Sums of squares for a spin-½ chain with XZX and XZ terms

Each site n ∈ ℤ has a spin ½, with Pauli matrices Xₙ, Yₙ, Zₙ, and

H = Σₙ [−XₙZₙ₊₁Xₙ₊₂ − XₙZₙ₊₁].

Bound the ground-state energy per site, e, by writing H as a constant plus squares.

Bounds are rounded outwards (lower ones down, upper ones up). Gaps come from the printed numbers, unless stated otherwise.

Term by term, e ≥ −2. Anticommuting terms do better: (−X₁Z₂ − X₂Z₃X₄)² = 2, so e ≥ −√2 ≥ −1.415.

A square A†A has a nonnegative mean, and a Pauli string's lies in [−1, 1]. Write ≃ for equality once summed over translates.
A = 12 − 3X₃ − 4X₁Z₂ − 2X₂Z₃ − 9X₂Z₃X₄ has A†A = 254 − 72X₃ + 36X₄ − 96X₁Z₂ − 48X₂Z₃ + 24X₁Z₂X₃ − 216X₂Z₃X₄ ≃ 254 − 36X₁ − 144X₁Z₂ − 192X₁Z₂X₃.
B = 7 + X₄ − 5X₁Z₂ − X₂Z₃ + iX₁Y₂Z₃ − 5X₂Z₃X₄ has B†B = 102 + 24X₄ − 68X₁Z₂ − 34X₂Z₃ − 72X₂Z₃X₄ ≃ 102 + 24X₁ − 102X₁Z₂ − 72X₁Z₂X₃.
The summand of H is then ≃ 0.00326 A†A + 0.0052 B†B − 1.35844 − 0.00744 X₁ − 0.00016 X₁Z₂ + 0.00032 X₁Z₂X₃, so e ≥ −1.35844 − 0.00744 − 0.00016 − 0.00032 = −1.36636.

A better choice:
C = 5 − 12X₂ − 2X₃ − 2X₁Z₂ − 12iX₁Y₂X₃ + 5X₁Z₂X₃ has C†C = 346 − 240X₂ − 40X₃ − 40X₁Z₂ + 96X₂X₃ − 230X₁Z₂X₃ ≃ 346 − 280X₁ + 96X₁X₂ − 40X₁Z₂ − 230X₁Z₂X₃.
D = 8 − 2X₃ + 2X₄ − 3X₁Z₂ − 3X₂Z₃ − 6X₂Z₃X₄ has D†D = 126 − 32X₃ + 68X₄ − 48X₁Z₂ − 72X₂Z₃ − 8X₃X₄ + 12X₁Z₂X₃ − 108X₂Z₃X₄ − 12X₁Z₂X₄ ≃ 126 + 36X₁ − 8X₁X₂ − 120X₁Z₂ − 96X₁Z₂X₃ − 12X₁Z₂X₄.
E = 1 − X₄ − X₁Z₂ + X₂Z₃ + iX₁Y₂Z₃ − X₂Z₃X₄ has E†E = 6 − 4X₄ − 4X₁Z₂ + 2X₂Z₃ − 4X₂Z₃X₄ + 4X₁Z₂X₄ ≃ 6 − 4X₁ − 2X₁Z₂ − 4X₁Z₂X₃ + 4X₁Z₂X₄.
The summand of H is then ≃ 0.00066 C†C + 0.0077 D†D + 0.023 E†E − 1.33656 − 0.0004 X₁ − 0.00176 X₁X₂ − 0.0036 X₁Z₂ − 0.017 X₁Z₂X₃ + 0.0004 X₁Z₂X₄, so e ≥ −1.35972, after subtracting the sizes of the leftover strings.

Matrix-product states of bond dimension χ give e ≤ −1.33720 (χ = 2) and −1.337302 (χ = 4 to 32). From its unrounded means, the best has ⟨C†C⟩ = 7.3, ⟨D†D⟩ = 0.59 and ⟨E†E⟩ = 0.27. With their weights these contribute 0.0048 + 0.0045 + 0.0062 = 0.0155 to its excess of about 0.0224 over −1.35972, and the leftover strings the rest. The best product state found has −1.000000, which puts the correlation energy at about 0.337302. Gaps to −1.337302 below are fractions of that.

A semidefinite program finds the best squares built from all strings, of limited length, in a window of sites, with leftover terms of H bounded by their size:

most factors | most sites spanned | window | strings | e ≥ | gap | time
1 | 1 | 4 | 13 | −2 | 196% | 0.01 s
1 | 1 | 12 | 37 | −2 | 196% | 0.02 s
2 | 2 | 4 | 40 | −1.3443 | 2.1% | 0.04 s
2 | 2 | 10 | 112 | −1.3415 | 1.2% | 0.4 s
2 | 3 | 6 | 100 | −1.337342 | 0.012% | 0.3 s
3 | 3 | 4 | 112 | −1.33813 | 0.25% | 0.1 s
3 | 3 | 6 | 208 | −1.337332 | 0.0089% | 2 s
2 | 3 | 10 | 184 | −1.337324 | 0.0065% | 3 s

So −1.337324 ≤ e ≤ −1.337302. The lower bound comes from the row (2, 3, 10), by a separate certificate that is not printed. The row (2, 3, 6) falls from −1.337342 to −1.33742 when the squares may not use XₙYₙ₊₁ anywhere, −1.33742 without Xₙ, −1.33741 without ZₙXₙ₊₁, −1.337379 without Zₙ and −1.337368 without XₙXₙ₊₂. Dropping ZₙZₙ₊₁, YₙXₙ₊₁ or XₙZₙ₊₁ alone widens its unrounded gap by under 17%. Other strings, which it uses no more than these, were not tested.

uncertified mean | best row's optimum | trial state
XₙZₙ₊₁Xₙ₊₂ | 0.824 | 0.824
XₙZₙ₊₁ | 0.513 | 0.513
Xₙ | 0.508 | 0.508
XₙXₙ₊₁ | 0.142 | 0.142
XₙZₙ₊₁Xₙ₊₃ | 0.155 | 0.156